A two-dimensional donor with Rashba and Dresselhaus couplings

In effective atomic units, H = ½p² + 4σ_xp_y − 2σ_yp_x − 1/r, with Pauli matrices σ. The Rashba and Dresselhaus constants are 3 and 1, with x along [110]. Enclose E, the lowest level with J_z = L_z + σ_z/2 ≡ 1/2 mod 2, in the 2D continuum.

Bounds are rounded outwards (lower ones down, upper ones up). Gaps and percentages come from the printed numbers.

Without the attraction, H₀ has the lowest band ½p² − √((4p_y)² + (2p_x)²). Its minimum is at |p| = 4, where the energy is E₀ = −4²/2 = −8.

Absorbing the coupling into a matrix gauge field costs at most (4 + 16)/2, so the diamagnetic inequality gives E ≥ −2 − 10 = −12. Giving 0.165p² to the attraction puts its lowest level in this sector, n = 1/2, at −2/0.33. Then the band of H₀ − 0.165p² starts at −4²/1.34 = −800/67. Together, E ≥ −18.001. From above, the trial function e^(−λr) with n, m, spin = 1/2, 0, ↑ has ⟨H⟩ = 0.5λ² − 2λ, and λ = 2 gives E ≤ −2.

To prove E ≥ ε, show that H − ε has no negative eigenvalue. For a share t of the kinetic energy, write H − ε = [t(p² + λ²)/2 − 1/r] + W. The bracket is diagonal in the Sturmians, which are Coulomb functions with the common exponent λ and ⟨1/r⟩ = 1. Its entries are tλn − 1, with n = radial nodes + |m| + ½, so only the first few are negative. If W ≥ 0, then W ≥ WP(PWP)⁻¹PW for any projector P (Aronszajn), and with P on a few Sturmians that leaves a finite matrix. For one function φ, with w = ⟨s, Wφ⟩ on each Sturmian s, the determinant changes sign, so that one negative eigenvalue is lifted, if ⟨φ, Wφ⟩ + Σw²/(tλn − 1) < 0. Sturmians left out of a table have w = 0.

Take t = 0.23, λ = 5 and ε = −13.3. Then the band of H₀ − 0.115p² starts at −4²/1.54 = −800/77. That is at least ε + tλ²/2 = −10.425, so W ≥ 0. For the single Sturmian φ with n, m, spin = 1/2, 0, ↑,
  Wφ = [1.925/r + 0.8 + 4σ_xp_y − 2σ_yp_x]φ.
The table has each operator's element between s and φ at λ = 1. By scaling, w is their sum with the weights 0.8/5 = 0.16, 4 and −2, plus 1.925 for s = φ.
s (n, m, spin) | overlap | σ_xp_y | σ_yp_x | w | tλn − 1 | w²/(tλn − 1)
1/2, 0, ↑ | 1/2 | 0 | 0 | 2.005 | −0.425 | −9.459
3/2, 0, ↑ | −1/2 | 0 | 0 | −0.08000 | 0.725 | 0.0088
3/2, 1, ↓ | 0 | √2/4 | −√2/4 | 2.121 | 0.725 | 6.205
3/2, −1, ↓ | 0 | −√2/4 | −√2/4 | −0.7071 | 0.725 | 0.6896
The last column and ⟨φ, Wφ⟩ = 2.005 add up to −0.55 < 0. That lifts the bracket's only negative entry, so E ≥ −13.3.

A mixture φ = Σ c·s does better, at t = 0.15, λ = 5 and ε = −12.1. Then the band of H₀ − 0.075p² starts at −4²/1.7 = −160/17. That covers ε + tλ²/2 = −10.225. With ⟨X⟩ for ⟨s, Xφ⟩ at λ = 5,
  w = ⟨s, Wφ⟩ = 4.25·n·c − 0.4⟨1⟩ + 4⟨σ_xp_y⟩ − 2⟨σ_yp_x⟩.
s (n, m, spin) | c | ⟨1⟩ | ⟨σ_xp_y⟩ | ⟨σ_yp_x⟩ | w | tλn − 1 | w²/(tλn − 1)
1/2, 0, ↑ | 10 | 1.000 | −1.414 | 0.7071 | 13.78 | −0.625 | −303.8
3/2, 0, ↑ | 0 | −1.000 | 0 | 0 | 0.4000 | 0.125 | 1.3
3/2, 1, ↓ | −3 | −0.90000 | 3.5355 | −3.5355 | 2.448 | 0.125 | 47.94
3/2, −1, ↓ | 1 | 0.30000 | −3.5355 | −3.5355 | −0.8160 | 0.125 | 5.327
5/2, 0, ↑ | 0 | 0 | 1.4142 | −0.70711 | 7.071 | 0.875 | 57.14
5/2, 1, ↓ | 0 | 0.5196 | 0 | 0 | −0.2078 | 0.875 | 0.049
5/2, −1, ↓ | 0 | −0.1732 | 0 | 0 | 0.06928 | 0.875 | 0.0055
5/2, 2, ↑ | 0 | 0 | −2.598 | −2.598 | −5.196 | 0.875 | 30.86
5/2, −2, ↑ | 0 | 0 | −0.8660 | 0.8660 | −5.196 | 0.875 | 30.86
Here Σ cw = 129.6 and the last column sums to −130.3. Their total is negative, so E ≥ −12.1.

Now P takes all Sturmians with n ≤ N. The upper bound is Rayleigh–Ritz's in the same shells, with its own λ, and both are checked in interval arithmetic.
N | functions | λ | t | lower | upper | gap/binding | seconds, given λ
1/2 | 1 | 5 | 0.23 | −13.3 | −2.0 | 4.9 | 0.008
3/2 | 4 | 5 | 0.16 | −11.6 | −8.0 | 1.6 | 0.008
5/2 | 9 | 5 | 0.13 | −10.89 | −9.40 | 0.65 | 0.008
9/2 | 25 | 5 | 0.11 | −10.41 | −10.15 | 0.11 | 0.01
13/2 | 49 | 5 | 0.107 | −10.303 | −10.264 | 0.017 | 0.02
19/2 | 100 | 5 | 0.106 | −10.28585 | −10.2837 | 9.4e-4 | 0.03
27/2 | 196 | 5 | 0.106 | −10.284899 | −10.284856 | 1.9e-5 | 0.07
39/2 | 400 | 5 | 0.1 | −10.28488039 | −10.28488025 | 6.1e-8 | 0.2
The binding energy obeys 2.28488025 ≤ E₀ − E ≤ 2.28488039, and relative gaps use its lower end. The earlier lower bounds fall short of the best upper one by 75% (diamagnetic inequality), 338% (shared kinetic energy), 132% (one-function projection) and 79% (mixture).

Perturbation theory from −2 adds −10 (|m| = 1) at second order. Its total, −12.00, is below the best lower bound by 75% of the binding energy.

Keeping only the lowest angular momenta, at N = 27/2 and the same λ, with t searched afresh:
max abs(m) | its weight in ψ at N = 39/2 (uncertified) | lower | upper
0 | 0.3944 | −13.2 | −1.9
1 | 0.3851 | −11.3 | −8.7
2 | 0.1390 | −10.72 | −9.79
3 | 0.0542 | −10.45 | −10.14
4 | 0.0177 | −10.343 | −10.233

The best Ritz function's moments (uncertified), with the first trial's in brackets, are ⟨1/r⟩ ≈ 4.51 (4.00), ⟨r⟩ ≈ 0.438 (0.500), ⟨σ_xp_y⟩ ≈ −3.85 (0) and ⟨σ_yp_x⟩ ≈ 0.338 (0).

Varying a factor on the coupling:
factor | E₀ | binding at least | at most
0.3 | −0.72 | 2.1180 | 2.1182
0.7 | −3.92 | 2.2531 | 2.2533
1 | −8 | 2.2848 | 2.2849
1.4 | −15.68 | 2.2981 | 2.2982